Bazley against Temple for masses 1/2, 1 and 50 and charges −2, −1 and 20

In the 3D continuum (ħ = 1), three particles with masses 1/2, 1 and 50 and charges −2, −1 and 20 have
H = p₁² + p₂²/2 + p₃²/100 + 2/r₁₂ − 40/r₁₃ − 20/r₂₃.
E is the bottom of the spectrum at zero total momentum.

Final and intermediate bounds are rounded outwards (lower ones down, upper ones up), with the masses around a fixed centre rounded up. Gaps come from the printed bounds.

1. Bazley's projection. Dropping p₃²/100 leaves the masses 1/2 and 1 around a fixed centre. Without 2/r₁₂ the ground state is exp(−20r₁₃ − 20r₂₃), at −400 − 200 = −600, and the next level is 150 higher. That alone gives E ≥ −600. The bare ground state has ⟨r₁₂⟩ = 35/(16·20) = 7/64, so by Cauchy–Schwarz 2/r₁₂ is at least 2/(7/64) times its projector. That lifts this one state and leaves the next level where it is.
E ≥ −600 + min(2/(7/64), 150) = −4072/7 ≥ −581.72. It also shows that H's second level is at least −450.

2. Unscreened exponents. For ψ = exp(−19.8r₁₃ − 19.6r₂₃),
Hψ/ψ = −591.882 − 0.004/r₁₃ − 0.008/r₂₃ + 2/r₁₂ − 7.7616·cos θ, with θ the angle at 3.
1/r₁₃ has mean and standard deviation 19.8, and 1/r₂₃ has 19.6; cos θ has mean 0 and variance 1/3. These are independent. Particle 2's cloud has the potential 1/r − (19.6 + 1/r)e^(−39.2r), and ⟨1/r₁₂²⟩ = ∫k dk/((1 + k²/1568.16)(1 + k²/1536.64))².
⟨1/r₁₂⟩ = 19.8·19.6·(19.8² + 3·19.8·19.6 + 19.6²)/39.4³ ≈ 12.31212
⟨1/r₁₂²⟩ = 2·388.08²·776.2/7.88² − 8·388.08⁴·ln(19.8/19.6)/7.88³ ≈ 258.7120, so Var(1/r₁₂) ≈ 107.12
⟨1/(r₁₂r₁₃)⟩ = 19.8²·19.6·59/39.4² ≈ 292.0425, so their covariance is about 48.263
⟨1/(r₁₂r₂₃)⟩ = 19.6²·19.8·59.2/39.4² ≈ 290.0725, so their covariance is about 48.755
⟨cos θ/r₁₂⟩ = 388.08²/39.4³ ≈ 2.4624
H's mean is −591.882 − 0.004·19.8 − 0.008·19.6 + 2·12.31212, between −567.50 and −567.49, so E ≤ −567.49. Its variance, about (0.004·19.8)² + (0.008·19.6)² + 7.7616²/3 + 4·107.12 − 0.016·48.263 − 0.032·48.755 − 31.0464·2.4624, is at most 369.9.
Temple's inequality, mean − variance/(second level − mean), gives E ≥ −567.50 − 369.9/(567.49 − 450) ≥ −570.65.

3. Screened exponents. For ψ = exp(−19.5r₁₃ − 19r₂₃),
Hψ/ψ = −568.1625 − 0.61/r₁₃ − 0.62/r₂₃ + 2/r₁₂ − 7.41·cos θ.
1/r₁₃ has mean and standard deviation 19.5, and 1/r₂₃ has 19.
⟨1/r₁₂⟩ = 19.5·19·(19.5² + 3·19.5·19 + 19²)/38.5³ ≈ 12.02882
⟨1/r₁₂²⟩ = 2·370.5²·741.25/19.25² − 8·370.5⁴·ln(19.5/19)/19.25³ ≈ 246.9500, so Var(1/r₁₂) ≈ 102.26
⟨1/(r₁₂r₁₃)⟩ = 19.5²·19·57.5/38.5² ≈ 280.2652, so their covariance is about 45.703
⟨1/(r₁₂r₂₃)⟩ = 19²·19.5·58/38.5² ≈ 275.4535, so their covariance is about 46.906
⟨cos θ/r₁₂⟩ = 370.5²/38.5³ ≈ 2.4054
H's mean is −568.1625 − 0.61·19.5 − 0.62·19 + 2·12.02882, between −567.78 and −567.77, so E ≤ −567.77. Its variance, about (0.61·19.5)² + (0.62·19)² + 7.41²/3 + 4·102.26 − 2.44·45.703 − 2.48·46.906 − 29.64·2.4054, is at most 408.5.
Temple's inequality gives E ≥ −567.78 − 408.5/(567.77 − 450) ≥ −571.25.

4. Retuned exponents, aimed at Temple's bound. For ψ = exp(−19.7r₁₃ − 19.4r₂₃),
Hψ/ψ = −583.9145 − 0.206/r₁₃ − 0.212/r₂₃ + 2/r₁₂ − 7.6436·cos θ.
1/r₁₃ has mean and standard deviation 19.7, and 1/r₂₃ has 19.4.
⟨1/r₁₂⟩ = 19.7·19.4·(19.7² + 3·19.7·19.4 + 19.4²)/39.1³ ≈ 12.2179
⟨1/r₁₂²⟩ = 2·382.18²·764.45/11.73² − 8·382.18⁴·ln(19.7/19.4)/11.73³ ≈ 254.769, so Var(1/r₁₂) ≈ 105.49
⟨1/(r₁₂r₁₃)⟩ = 19.7²·19.4·58.5/39.1² ≈ 288.096, so their covariance is about 47.403
⟨1/(r₁₂r₂₃)⟩ = 19.4²·19.7·58.8/39.1² ≈ 285.163, so their covariance is about 48.136
⟨cos θ/r₁₂⟩ = 382.18²/39.1³ ≈ 2.4435
H's mean is −583.9145 − 0.206·19.7 − 0.212·19.4 + 2·12.2179, between −567.65 and −567.64, so E ≤ −567.64. Its variance, about (0.206·19.7)² + (0.212·19.4)² + 7.6436²/3 + 4·105.49 − 0.824·47.403 − 0.848·48.136 − 30.5744·2.4435, is at most 320.3.
Temple's inequality gives E ≥ −567.65 − 320.3/(567.64 − 450) ≥ −570.38.

Result: −570.38 ≤ E ≤ −567.77. Relative to the trial state's total binding, 567.77, the gaps are 5.7% (no repulsion), 2.5% (Bazley), 0.51% (Temple, unscreened exponents), 0.61% (Temple, screened exponents) and 0.46% (Temple, retuned exponents). A large basis gives −567.90 (uncertified), 2.48 above the lower bound and 0.13 below the upper. By Eckart's inequality, the ground state's weight in exp(−19.5r₁₃ − 19r₂₃) is at least (567.77 − 450)/(570.38 − 450) ≥ 0.978.

Second case. Three particles with masses 1/2, 1 and 50 and charges −3/2, −1 and 20 have
H = p₁² + p₂²/2 + p₃²/100 + 3/(2r₁₂) − 30/r₁₃ − 20/r₂₃.

1. Bazley's projection. Since p₃² = (p₁ + p₂)² = −p₁²/2 + p₂²/3 + (2/3)((3/2)p₁ + p₂)², the kinetic energy is at least that of masses 0.503 and 0.994 around a fixed centre. Without 3/(2r₁₂) the ground state is exp(−15.09r₁₃ − 19.88r₂₃), at −226.35 − 198.8 = −425.15, and the next level is 149.1 higher. That alone gives E ≥ −425.15. The bare ground state has ⟨r₁₂⟩ = 3/30.18 + 3/39.76 − (3·15.09² + 7·15.09·19.88 + 3·19.88²)/(2·34.97³) ≤ 0.1285, so by Cauchy–Schwarz 3/(2r₁₂) is at least (3/2)/0.1285 times its projector.
E ≥ −425.15 + min((3/2)/0.1285, 149.1) ≥ −413.48. It also shows that H's second level is at least −276.05.

2. Unscreened exponents. For ψ = exp(−14.9r₁₃ − 19.6r₂₃),
Hψ/ψ = −420.1517 + 0.098/r₁₃ − 0.008/r₂₃ + 3/(2r₁₂) − 5.8408·cos θ, with θ the angle at 3.
1/r₁₃ has mean and standard deviation 14.9, and 1/r₂₃ has 19.6; cos θ has mean 0 and variance 1/3. These are independent. Particle 2's cloud has the potential 1/r − (19.6 + 1/r)e^(−39.2r), and ⟨1/r₁₂²⟩ = ∫k dk/((1 + k²/888.04)(1 + k²/1536.64))².
⟨1/r₁₂⟩ = 14.9·19.6·(14.9² + 3·14.9·19.6 + 19.6²)/34.5³ ≈ 10.54188
⟨1/r₁₂²⟩ = 2·292.04²·606.17/162.15² − 8·292.04⁴·ln(19.6/14.9)/162.15³ ≈ 190.3688, so Var(1/r₁₂) ≈ 79.238
⟨1/(r₁₂r₁₃)⟩ = 14.9²·19.6·54.1/34.5² ≈ 197.7824, so their covariance is about 40.708
⟨1/(r₁₂r₂₃)⟩ = 19.6²·14.9·49.4/34.5² ≈ 237.5676, so their covariance is about 30.947
⟨cos θ/r₁₂⟩ = 292.04²/34.5³ ≈ 2.0770
H's mean is −420.1517 + 0.098·14.9 − 0.008·19.6 + (3/2)·10.54188, between −403.04 and −403.03, so E ≤ −403.03. Its variance, about (0.098·14.9)² + (0.008·19.6)² + 5.8408²/3 + (9/4)·79.238 + 0.294·40.708 − 0.024·30.947 − 17.5224·2.0770, is at most 166.7.
Temple's inequality, mean − variance/(second level − mean), gives E ≥ −403.04 − 166.7/(403.03 − 276.05) ≥ −404.36.

3. Screened exponents. For ψ = exp(−14.5r₁₃ − 19.3r₂₃),
Hψ/ψ = −402.3224 − 0.71/r₁₃ − 0.314/r₂₃ + 3/(2r₁₂) − 5.597·cos θ.
1/r₁₃ has mean and standard deviation 14.5, and 1/r₂₃ has 19.3.
⟨1/r₁₂⟩ = 14.5·19.3·(14.5² + 3·14.5·19.3 + 19.3²)/33.8³ ≈ 10.30774
⟨1/r₁₂²⟩ = 2·279.85²·582.74/162.24² − 8·279.85⁴·ln(19.3/14.5)/162.24³ ≈ 182.0646, so Var(1/r₁₂) ≈ 75.815
⟨1/(r₁₂r₁₃)⟩ = 14.5²·19.3·53.1/33.8² ≈ 188.6055, so their covariance is about 39.143
⟨1/(r₁₂r₂₃)⟩ = 19.3²·14.5·48.3/33.8² ≈ 228.3475, so their covariance is about 29.408
⟨cos θ/r₁₂⟩ = 279.85²/33.8³ ≈ 2.0282
H's mean is −402.3224 − 0.71·14.5 − 0.314·19.3 + (3/2)·10.30774, between −403.22 and −403.21, so E ≤ −403.21. Its variance, about (0.71·14.5)² + (0.314·19.3)² + 5.597²/3 + (9/4)·75.815 − 2.13·39.143 − 0.942·29.408 − 16.791·2.0282, is at most 178.7.
Temple's inequality gives E ≥ −403.22 − 178.7/(403.21 − 276.05) ≥ −404.63.

4. Retuned exponents, aimed at Temple's bound. For ψ = exp(−14.7r₁₃ − 19.5r₂₃),
Hψ/ψ = −412.1784 − 0.306/r₁₃ − 0.11/r₂₃ + 3/(2r₁₂) − 5.733·cos θ.
1/r₁₃ has mean and standard deviation 14.7, and 1/r₂₃ has 19.5.
⟨1/r₁₂⟩ = 14.7·19.5·(14.7² + 3·14.7·19.5 + 19.5²)/34.2³ ≈ 10.4357
⟨1/r₁₂²⟩ = 2·286.65²·596.34/164.16² − 8·286.65⁴·ln(19.5/14.7)/164.16³ ≈ 186.596, so Var(1/r₁₂) ≈ 77.692
⟨1/(r₁₂r₁₃)⟩ = 14.7²·19.5·53.7/34.2² ≈ 193.460, so their covariance is about 40.055
⟨1/(r₁₂r₂₃)⟩ = 19.5²·14.7·48.9/34.2² ≈ 233.692, so their covariance is about 30.196
⟨cos θ/r₁₂⟩ = 286.65²/34.2³ ≈ 2.0541
H's mean is −412.1784 − 0.306·14.7 − 0.11·19.5 + (3/2)·10.4357, between −403.17 and −403.16, so E ≤ −403.16. Its variance, about (0.306·14.7)² + (0.11·19.5)² + 5.733²/3 + (9/4)·77.692 − 0.918·40.055 − 0.33·30.196 − 17.199·2.0541, is at most 128.6.
Temple's inequality gives E ≥ −403.17 − 128.6/(403.16 − 276.05) ≥ −404.19.

Result: −404.19 ≤ E ≤ −403.21. Relative to the trial state's total binding, 403.21, the gaps are 5.4% (no repulsion), 2.5% (Bazley), 0.29% (Temple, unscreened exponents), 0.35% (Temple, screened exponents) and 0.24% (Temple, retuned exponents). A large basis gives −403.28 (uncertified). By Eckart's inequality, the ground state's weight in exp(−14.5r₁₃ − 19.3r₂₃) is at least (403.21 − 276.05)/(404.19 − 276.05) ≥ 0.9923.